A sum of squares for a Kitaev–Γ model on a tetrahedron

Each site has a spin ½ with Pauli matrices X, Y, Z, and a string is a product of these. Enclose the lowest eigenvalue E₀ of
  H = −4Z₁Z₂ − 4Y₁Y₃ − 4X₁X₄ − 4X₂X₃ − 4Y₂Y₄ − 4Z₃Z₄ + X₁Y₂ + Y₁X₂ + X₁Z₃ + Z₁X₃ + Y₁Z₄ + Z₁Y₄ + Y₂Z₃ + Z₂Y₃ + X₂Z₄ + Z₂X₄ + X₃Y₄ + Y₃X₄

Bounds are rounded outwards (lower ones down, upper ones up). Unless stated otherwise, percentages come from the rounded numbers as printed.

Giving each term its own lowest eigenvalue, E₀ ≥ −36. The aim is to write the energy as a constant plus squares A†A, whose means cannot be negative. H is unchanged by the site permutations (1 2)(3 4) and (1 3)(2 4). Average the ground state over the group that these generate, and write ≃ between operators that then have equal means. Then H ≃ −8Z₁Z₂ − 8Y₁Y₃ − 8X₁X₄ + 4Y₁X₂ + 4Z₁X₃ + 4Y₁Z₄. In A†A, two strings with real coefficients leave a cross term only if they commute, and a relative factor i reverses that. Take
  A₁ = 5 − 2Z₁Z₂ − 2Y₁Y₃ − 2X₂X₃ + 2X₁Y₂ − Y₁X₂ + 2X₁Z₃ − Z₁X₃ + 2Y₂Z₃ − Z₂Y₃
    A₁² = 52 − 24Z₁Z₂ − 24Y₁Y₃ − 24X₂X₃ + 32X₁Y₂ − 18Y₁X₂ + 32X₁Z₃ − 18Z₁X₃ + 32Y₂Z₃ − 18Z₂Y₃ + 4Z₂X₃ + 4Z₁Y₃ + 4X₂Y₃ + 4Y₁Z₂ + 4Y₁X₃ + 4Z₁X₂ ≃ 52 − 24Z₁Z₂ − 24Y₁Y₃ − 24X₁X₄ + 14Y₁X₂ + 14Z₁X₃ + 14Y₁Z₄ + 4Z₁X₄ + 4Y₁Z₃ + 4Y₁X₄ + 4Y₁Z₂ + 4Y₁X₃ + 4Z₁X₂
  A₂ = 6X₁X₂ − X₁Z₂ + 8Y₁Y₂ − 4X₁X₃ − Y₂X₃ + 2Y₁Z₃ + 2X₂Z₃ − 4Z₂Z₃ − 2X₁Y₃ − 6Y₂Y₃
    A₂² = 182 − 96Z₁Z₂ − 96X₂X₃ + 32X₁Z₃ − 16X₂Y₃ − 16Z₁X₂ − 16Z₂X₃ + 8Z₂Y₃ − 16Y₁X₃ + 32Y₂Z₃ − 96Y₁Y₃ + 32X₁Y₂ − 16Z₁Y₃ + 8Y₁X₂ − 16Y₁Z₂ + 8Z₁X₃ ≃ 182 − 96Z₁Z₂ − 96X₁X₄ + 40Z₁X₃ − 16Y₁X₄ − 16Z₁X₂ − 16Z₁X₄ + 40Y₁Z₄ − 16Y₁X₃ − 96Y₁Y₃ + 40Y₁X₂ − 16Y₁Z₃ − 16Y₁Z₂
Let W = 4A₁² + A₂², and compare it with the energy term by term:
operator | coefficient in W | in 24H
Z₁Z₂ | 4·(−24) − 96 = −192 | −192
Y₁Y₃ | 4·(−24) − 96 = −192 | −192
X₁X₄ | 4·(−24) − 96 = −192 | −192
Y₁X₂ | 4·14 + 40 = 96 | 96
Z₁X₃ | 4·14 + 40 = 96 | 96
Y₁Z₄ | 4·14 + 40 = 96 | 96
Z₁X₄ | 4·4 − 16 = 0 | 0
Y₁Z₃ | 4·4 − 16 = 0 | 0
Y₁X₄ | 4·4 − 16 = 0 | 0
Y₁Z₂ | 4·4 − 16 = 0 | 0
Y₁X₃ | 4·4 − 16 = 0 | 0
Z₁X₂ | 4·4 − 16 = 0 | 0
1 | 4·52 + 182 = 390 | 0
So 24H ≃ W − 390. As ⟨W⟩ ≥ 0, E₀ ≥ −65/4 = −16.25.

For an upper bound, start from the state with Z₁Z₂ = Z₃Z₄ = 1, X₁Y₂ = Y₃X₄ = −1. With c = cos θ and s = sin θ, U = exp(iθG/2) has U†PU = cP + i·sPG if P anticommutes with G. Apply U in turn for
  G = X₁Z₂X₃, c₁ = 12/13, s₁ = −5/13
  G = Y₂Y₃Z₄, c₂ = 12/13, s₂ = 5/13
  G = Z₁Y₂Y₃, c₃ = 12/13, s₃ = 5/13
  G = Y₁Z₂X₄, c₄ = 24/25, s₄ = −7/25
Only products of the fixed strings have nonzero means in the starting state, so ⟨Z₁Z₂⟩ = ⟨Z₃Z₄⟩ = c₁c₂c₃c₄ − s₁s₂s₃s₄ = 40597/54925, ⟨Y₁Y₃⟩ = c₁s₃ = 60/169, ⟨X₁X₄⟩ = −s₁s₂s₃c₄ − c₁c₂c₃s₄ = 15096/54925, ⟨X₂X₃⟩ = −s₁c₄ = 24/65, ⟨Y₂Y₄⟩ = c₁s₂ = 60/169, ⟨X₁Y₂⟩ = −c₁c₃ = −144/169, ⟨Y₁X₂⟩ = −c₂c₄ = −288/325, ⟨X₁Z₃⟩ = ⟨Z₁X₃⟩ = ⟨Y₁Z₄⟩ = ⟨Z₁Y₄⟩ = ⟨Y₂Z₃⟩ = ⟨Z₂Y₃⟩ = ⟨X₂Z₄⟩ = ⟨Z₂X₄⟩ = 0, ⟨X₃Y₄⟩ = −c₃c₄ = −288/325, ⟨Y₃X₄⟩ = −c₁c₂ = −144/169. This gives ⟨H⟩ = −4·(40597/54925) − 4·(60/169) − 4·(15096/54925) − 4·(24/65) − 4·(60/169) − 4·(40597/54925) − 144/169 − 288/325 − 288/325 − 144/169 ≤ −14.8060.

Hence −16.25 ≤ E₀ ≤ −14.8060, a gap of 9.8% of the trial energy's depth below the spectrum's mean (at 0). Numerically (uncertified) E₀ ≈ −15.8184, so the upper bound has 70% of the slack. Of the unrounded lower bound's slack in the ground state, in shares rounded to add up, the squares in turn hold 58%, 42%.